The third heavy-hole miniband of a Ge/SiGe superlattice with ten layers in 29.6 nm

At zero in-plane momentum, a heavy hole's envelope u(z) has H = −(d/dz) p (d/dz) + V, with p = (38.1/m) meV nm² for a relative mass m. These model layers repeat without end:

layer | material | d (nm) | V (meV) | m
1 | Si0.3Ge0.7 | 2 | 210 | 0.22
2 | Ge | 4 | 0 | 0.2
3 | Si0.3Ge0.7 | 0.8 | 210 | 0.22
4 | Ge | 5 | 0 | 0.2
5 | Si0.3Ge0.7 | 2 | 210 | 0.22
6 | Ge | 5 | 0 | 0.2
7 | Si0.3Ge0.7 | 0.8 | 210 | 0.22
8 | Ge | 5 | 0 | 0.2
9 | Si0.3Ge0.7 | 1 | 210 | 0.22
10 | Ge | 4 | 0 | 0.2

Enclose miniband 3 for all Bloch vectors, in meV.

All bounds are rounded outwards (lower ones down, upper ones up). Widths, gaps and percentages come from the printed bounds.

A free (Neumann) cut lets u jump, so it can only lower the levels. A hard (Dirichlet) one forces u = 0, and can only raise them. Neither leaves any dependence on the Bloch vector. Cutting all ten interfaces leaves boxes with levels V + p(jπ/d)², from j = 0 if free and j = 1 if hard. Here p ≈ 173.2, 190.5, 173.2, 190.5, 173.2, 190.5, 173.2, 190.5, 173.2, 190.5 and pπ²/d² ≈ 427, 118, 2671, 75.2, 427, 75.2, 2671, 75.2, 1709, 118. Rounded outwards, the free levels start 0, 0, 0, 0 and the hard ones 76, 76, 76, 118.

Cutting through the middles of layers 1, 3, 5, 7 and 9 leaves five wells.

between layers | lowest free levels ≥ | lowest hard levels ≤
1 and 3 | 34.73 | 69.05
3 and 5 | 26.58, 115.02 | 48.65, 193.94
5 and 7 | 26.58, 115.02 | 48.65, 193.94
7 and 9 | 22.93, 106.93 | 53.78, 215.26
9 and 1 | 37.04 | 66.82

Sorted, these put miniband 3 in [26.58, 53.78] and miniband 4 above 34.73, which doesn't separate them.

Each level is certified by a count. A layer's solution with end values u and w gives ⟨H − E⟩ = a(u² + w²) − 2buw, where q = √(|E − V|/p), a = pq cot qd and b = pq/sin qd (hyperbolic if E < V). Adding these forms gives an exact Schur complement, a cyclic matrix in which neighbouring interfaces couple by −b (the last by +b if u is antiperiodic). So the levels below E number Σ ⌊qd/π⌋, over layers with E > V, plus that matrix's negative pivots (Wittrick–Williams).

By Floquet theory the bottom of miniband 3 is the third periodic level. At E = 40.25, with p and q unrounded in the later columns:

layer | E − V | q | qd | a | b
1 | −169.75 | 0.9900 | 1.980 | 178.1202 | 48.2618
2 | 40.25 | 0.4597 | 1.839 | −24.0307 | 90.8025
3 | −169.75 | 0.9900 | 0.792 | 259.9573 | 195.3975
4 | 40.25 | 0.4597 | 2.298 | −77.9696 | 117.2471
5 | −169.75 | 0.9900 | 1.980 | 178.1202 | 48.2618
6 | 40.25 | 0.4597 | 2.298 | −77.9696 | 117.2471
7 | −169.75 | 0.9900 | 0.792 | 259.9573 | 195.3975
8 | 40.25 | 0.4597 | 2.298 | −77.9696 | 117.2471
9 | −169.75 | 0.9900 | 0.990 | 226.3821 | 147.8216
10 | 40.25 | 0.4597 | 1.839 | −24.0307 | 90.8025

From the interface before layer 1, the diagonal is 154.0895, 154.0895, 235.9266, 181.9877, 100.1506, 100.1506, 181.9877, 181.9877, 148.4125, 202.3514 and the corner entry −90.8025. These rounded entries have pivots 154, 139, 177, −34.2, 502, 95.5, 38.1, −821, 165, 0.0073, of the same signs as the exact ones, so the count is 0 + 2 = 2 and the bottom is above 40.25.

The top of miniband 3 is the third antiperiodic level. At E = 41.21:

layer | E − V | q | qd | a | b
1 | −168.79 | 0.9872 | 1.974 | 177.692 | 48.406
2 | 41.21 | 0.4651 | 1.860 | −26.405 | 92.454
3 | −168.79 | 0.9872 | 0.790 | 259.721 | 195.508
4 | 41.21 | 0.4651 | 2.326 | −83.331 | 121.633
5 | −168.79 | 0.9872 | 1.974 | 177.692 | 48.406
6 | 41.21 | 0.4651 | 2.326 | −83.331 | 121.633
7 | −168.79 | 0.9872 | 0.790 | 259.721 | 195.508
8 | 41.21 | 0.4651 | 2.326 | −83.331 | 121.633
9 | −168.79 | 0.9872 | 0.987 | 226.099 | 147.950
10 | 41.21 | 0.4651 | 1.860 | −26.405 | 92.454

From the interface before layer 1, the diagonal is 151.287, 151.287, 233.316, 176.390, 94.361, 94.361, 176.390, 176.390, 142.768, 199.694 and the corner entry 92.454. These rounded entries have pivots 151, 136, 170, −48.0, 403, 88.5, 9.3, −3932, 147, −0.084, of the same signs as the exact ones, so the count is 0 + 3 = 3 and the top is below 41.21.

Bisecting on the same count gives the levels for each choice of cut:

cut at | bottom ≥ | top ≤ | excess over the last row's width | time
every interface | 0 | 76 | 7841% | –
every barrier | 26.58 | 53.78 | 2742% | 0.7 s
middle of layer 1 only | 39.84 | 41.58 | 82% | 0.2 s on average
middle of layer 2 only | 40.13 | 41.39 | 32% | –
middle of layer 3 only | 36.60 | 45.98 | 880% | –
middle of layer 4 only | 36.2 | 46.3 | 955% | –
middle of layer 5 only | 39.16 | 42.14 | 211% | –
middle of layer 6 only | 38.2 | 50.6 | 1196% | –
middle of layer 7 only | 31.9 | 45.1 | 1279% | –
middle of layer 8 only | 31.5 | 46.9 | 1509% | –
middle of layer 9 only | 39.42 | 49.38 | 941% | –
middle of layer 10 only | 39.08 | 44.43 | 459% | –
no cut | 40.250 | 41.207 | – | 0.1 s

The free cut in layer 7 loses about 8.4 at the bottom. Adding γu² just after it and subtracting γu² just before it changes nothing in the uncut crystal, but makes the bound 38.220 at γ = −180, 40.249 at γ = −350 and 38.953 at γ = −700 meV nm. These γ are chosen from the uncut crystal's edge state, as about half, once and twice its p(du/dz)/u ≈ −352 there.

With no cut, the bottom is also at most 40.251 and the top at least 41.206, so the width lies in [0.955, 0.957]. Miniband 2 ends in [31.483, 31.484], so the gap below lies in [8.766, 8.768]. Miniband 4 starts in [51.285, 51.286], so the gap above lies in [10.078, 10.080].